How much frustration a ferromagnet on a six-coordinated tetragonal net survives, J = (−1, J₂)

Spins 1/2 sit on an infinite six-coordinated tetragonal net. Its 3D cell has two sites (A1, A2), and A2(0,1,0) is A2 shifted by (0,1,0) cells. Each cell's six bonds form two symmetry classes:
class 1, J₁ = −1: A1–A2, A1–A2(0,1,0), A1–A2(0,0,−1), A1–A2(−1,0,−1) (making a connected net)
class 2, J₂ > 0: A1–A1(1,1,0), A2–A2(1,−1,0) (making chains)
H = Σ J Sᵢ·Sⱼ counts each bond once, with ħ = 1. Bound J₂*, the largest J₂ at which the fully polarized state is a ground state.

Bounds are rounded outwards (lower ones down, upper ones up), and a tiny safety margin can shift even round values. Gaps and percentages come from the printed bounds.

Let p₁, p₂ average the singlet projector Π = 1/4 − S·S by class. A cell's energy exceeds the polarized state's by 4p₁ − 2J₂p₂. Three spins obey aΠ₁₂ + bΠ₂₃ ≥ Π₁₃/(1/a + 1/b) for a, b > 0, like conductances in series. The path A1–A2(0,1,0)–A1(1,1,1)–A2(1,1,0)–A1(1,1,0) spans a class-2 bond. Sharing each ferromagnetic coupling among that path's symmetry copies gives 1/2 to each of its four class-1 bonds. So J₂* ≥ 1/(4 × 2) = 1/8.

To test magnons of long wavelength, tilt the spins by small angles proportional to u = 0, 0 on A1, A2, growing by 2, 0 and −1 per cell along the axes. A bond's Π is then proportional to (Δu)², and by class Σ(Δu)² is 2 × 1² = 2 and 2 × 2² = 8. So J₂* ≤ 2/8 = 1/4 = 0.25.

A search for compact bound states of two, three or four magnons found none that beats one magnon.

Spread the coefficients of 4p₁ − 2J₂p₂ over a cluster to make an operator W, perhaps with added terms whose weights cancel over equivalent places. If W ≥ 0, then summing its symmetry copies shows that no state lies below the polarized one, so J₂* ≥ J₂. Here are six of 50 clusters tried with tuned weights, each the best trade-off of bound and simplicity in its size range, except V, picked as a weaker contrast:
I, a pentagon with two of its 20 neighbours: A1, A2, A1(0,−1,0), A1(1,0,0), A2(0,0,−1), A2(0,−1,0), A2(1,0,−1)
II, a class-1 bond with four of its ten neighbours and two further sites: A1, A2, A1(0,−1,0), A2(0,1,0), A2(0,0,−1), A1(1,0,1), A1(1,0,0), A2(1,0,0)
III, a pentagon with six of its 20 neighbours: A1, A2, A1(0,0,1), A2(−1,0,0), A1(−1,−1,0), A1(−1,0,0), A1(0,−1,0), A2(0,−1,0), A2(−1,1,0), A2(−1,0,−1), A2(−1,−1,−1)
IV, a pentagon with six of its 20 neighbours and one further site: A1, A2, A1(0,0,1), A2(−1,0,0), A1(−1,−1,0), A2(−1,0,−1), A2(−1,−1,−1), A1(−1,−1,−1), A1(−1,0,0), A1(0,−1,0), A2(0,−1,0), A2(−1,1,0)
V, A1 with four of its six neighbours and eight further sites: A1, A2, A2(0,1,0), A2(0,0,−1), A2(−1,0,−1), A1(1,0,0), A1(−1,0,0), A1(0,1,0), A1(0,−1,0), A2(1,0,0), A2(−1,1,0), A2(0,−1,−1), A2(−1,1,−1)
VI, a pentagon with eight of its 20 neighbours and one further site: A1, A2, A1(0,0,1), A2(−1,0,0), A1(−1,−1,0), A2(−1,0,−1), A2(−1,−1,−1), A1(−1,−1,−1), A1(−1,0,0), A1(0,−1,0), A2(0,−1,0), A2(−1,1,0), A2(0,1,0), A2(−1,−1,0)
The table has the best J₂ at which a search by Newton's method certified each, to 0.001, with the number of free weights in brackets.
cluster | sites | equal weights | tuned weights | added pair terms | added four-site terms | gap relative to 0.250 | seconds
I | 7 | 0.083 | 0.124 (2) | 0.124 (3) | none free | 50% | 0.2
II | 8 | 0.166 | 0.180 (4) | 0.202 (8) | 0.214 (21) | 14% | 0.9
III | 11 | 0.172 | 0.200 (6) | 0.226 (18) | not run | 9.6% | 3
IV | 12 | 0.150 | 0.200 (7) | 0.226 (22) | not run | 9.6% | 7
V | 13 | 0.106 | 0.124 (3) | 0.231 (10) | not run | 7.6% | 4
VI | 14 | 0.131 | 0.200 (8) | 0.230 (32) | not run | 8.0% | 30

At J₂ = 0.2, number the sites of IV from 1 to 12 and share out these weights evenly:
Π, class 1, total 4: 0.812 over 1–2, 4–5; 0.689 over 1–6, 5–7; 0.764 over 2–3, 3–4; 0.368 over 2–10, 4–9; 0.062 over 6–8, 7–8; 0.644 over 6–9, 7–10; 0.661 over 9–12, 10–11
Π, class 2, total −0.4: −0.172 over 1–5; −0.228 over 2–12, 4–11
Interval Cholesky factorization proves W ≥ 0.00037 outside the polarized multiplet, where it vanishes, so J₂* ≥ 0.2.

The best lower bound is the table's entry for V with added pair terms, whose certificate isn't printed. So 0.231 ≤ J₂* ≤ 0.250. Cluster V closes 85% of the distance from 0.125 to 0.250. No state tried beats the single magnon's 0.250, but the bounds leave room for one.